The fourth gap of the optical superlattice 1.5 cos 2x − 0.6 cos 4x + 0.8 cos 8x

An atom on the infinite line has H = −d²/dx² + V with V = 1.5 cos 2x − 0.6 cos 4x + 0.8 cos 8x, of period π, in recoil units. Bound the gap between bands 4 and 5.

Bounds are rounded outwards (lower ones down, upper ones up). Percentages, and bounds on the gap for this V, come from the printed numbers.

V is even, so by Floquet theory gap n lies between the levels aₙ and bₙ that grow out of cos nx and sin nx. Here they are a₄ and b₄, of period π. Subdividing the period proves V ≥ v = −2.05, against −2.9 from the amplitudes alone.

a₄ is the third level among 1, cos 2x, cos 4x, …, where
V × 1 = 1.5 cos 2x − 0.6 cos 4x + 0.8 cos 8x
V cos 2x = 0.75 − 0.3 cos 2x + 0.75 cos 4x + 0.1 cos 6x + 0.4 cos 10x
V cos 4x = −0.3 + 0.75 cos 2x + 0.4 cos 4x + 0.75 cos 6x − 0.3 cos 8x + 0.4 cos 12x
Twice the mean of f(H − E)g, for f and g up to cos 4x, is the matrix

  [−2E, 1.5, −0.6]
  [1.5, 3.7 − E, 0.75]
  [−0.6, 0.75, 16.4 − E]

At E = 16.453 its pivots in Gaussian elimination (exact in sign) are −32.9, −12.7 and −0.000890. As three are negative, min–max gives a₄ < 16.453. On the omitted waves H − E ≥ q² + v − E, where q ≥ 6 is the wave number. So the Schur complement is at least the matrix minus Σ uuᵀ/(q² + v − E), with u each wave's column of couplings. For the lower bound take E = 16.416:

omitted | u | denominator
cos 6x | (0, 0.1, 0.75) | 36 − 2.05 − 16.416 = 17.534
cos 8x | (0.8, 0, −0.3) | 64 − 2.05 − 16.416 = 45.534
cos 10x | (0, 0.4, 0) | 100 − 2.05 − 16.416 = 81.534
cos 12x | (0, 0, 0.4) | 144 − 2.05 − 16.416 = 125.534

The entries that change are
(1, 1): −32.832 − 0.64/45.534 ≈ −32.8460554
(1, 3): −0.6 + 0.24/45.534 ≈ −0.5947292
(2, 2): −12.716 − 0.01/17.534 − 0.16/81.534 ≈ −12.7185327
(2, 3): 0.75 − 0.075/17.534 ≈ 0.7457226
(3, 3): −0.016 − 0.5625/17.534 − 0.09/45.534 − 0.16/125.534 ≈ −0.0513316

The pivots become −32.8, −12.7 and 0.000254. As only two are negative, a₄ ≥ 16.416.

b₄ is the second level among sin 2x, sin 4x, sin 6x, …, where
V sin 2x = 0.3 sin 2x + 0.75 sin 4x − 0.7 sin 6x + 0.4 sin 10x
V sin 4x = 0.75 sin 2x − 0.4 sin 4x + 0.75 sin 6x − 0.3 sin 8x + 0.4 sin 12x
V sin 6x = −0.7 sin 2x + 0.75 sin 4x + 0.75 sin 8x − 0.3 sin 10x + 0.4 sin 14x
Up to sin 6x the matrix is

  [4.3 − E, 0.75, −0.7]
  [0.75, 15.6 − E, 0.75]
  [−0.7, 0.75, 36 − E]

At E = 15.626 its pivots are −11.3, 0.0237 and −0.505. As two are negative, b₄ < 15.626. For the lower bound take E = 15.621:

omitted | u | denominator
sin 8x | (0, −0.3, 0.75) | 64 − 2.05 − 15.621 = 46.329
sin 10x | (0.4, 0, −0.3) | 100 − 2.05 − 15.621 = 82.329
sin 12x | (0, 0.4, 0) | 144 − 2.05 − 15.621 = 126.329
sin 14x | (0, 0, 0.4) | 196 − 2.05 − 15.621 = 178.329

The entries that change are
(1, 1): −11.321 − 0.16/82.329 ≈ −11.322943
(1, 3): −0.7 + 0.12/82.329 ≈ −0.698542
(2, 2): −0.021 − 0.09/46.329 − 0.16/126.329 ≈ −0.024209
(2, 3): 0.75 + 0.225/46.329 ≈ 0.754857
(3, 3): 20.379 − 0.5625/46.329 − 0.09/82.329 − 0.16/178.329 ≈ 20.364868

The pivots become −11.3, 0.0255 and 0.694. As only one is negative, b₄ ≥ 15.621.

So 0.79 ≤ a₄ − b₄ ≤ 0.832. With other numbers of waves in each sector:

waves | b₄ | a₄ | uncertainty/gap | time
3 | [15.6218, 15.6255] | [16.416, 16.453] | 5.1% | 3 ms
4 | [15.6219, 15.6233] | [16.4192, 16.4231] | 0.66% | 2 ms
5 | [15.6219, 15.6233] | [16.4193, 16.4207] | 0.35% | 2 ms
6 | [15.6219874, 15.6219890] | [16.4193, 16.4206] | 0.16% | 2 ms
7 | [15.62198743, 15.62198750] | [16.4193599, 16.4193618] | 0.00025% | 2 ms

The gap therefore lies in [0.79737240, 0.79737437]. Against a₄ ≈ 16.41936, the upper bound from three waves, 16.45212, is 0.03276 too high and the lower one, 16.41625, is 0.00311 too low. Using the smallest denominator throughout would leave it 0.01434 too low. Aronszajn's projection of V − v on the same waves leaves it 0.00253 too low.

Perturbatively, a₄ − b₄ is about twice the amplitude for scattering from wave number −4 to 4. Keeping only forward steps:
−4 → −2 → 0 → 2 → 4: 0.75×0.75×0.75×0.75/(12×16×12) ≈ 0.000137
−4 → −2 → 0 → 4: 0.75×0.75×(−0.3)/(12×16) ≈ −0.000879
−4 → −2 → 2 → 4: 0.75×(−0.3)×0.75/(12×12) ≈ −0.00117
−4 → 0 → 2 → 4: (−0.3)×0.75×0.75/(16×12) ≈ −0.000879
−4 → 0 → 4: (−0.3)×(−0.3)/16 ≈ 0.00563
−4 → 4: 0.4
Twice their sum is about 0.806, which is 1.01 times the true value.

Changing one amplitude:

amplitude of cos 8x | a₄ − b₄
−0.8 | [−0.787, −0.786]
0 | [0.00564, 0.00565]
0.4 | [0.401, 0.402]
0.8 | [0.797, 0.798]
1.6 | [1.58, 1.59]
2.4 | [2.38, 2.39]

The change of sign proves that gap 4 closes for some amplitude between −0.8 and 0.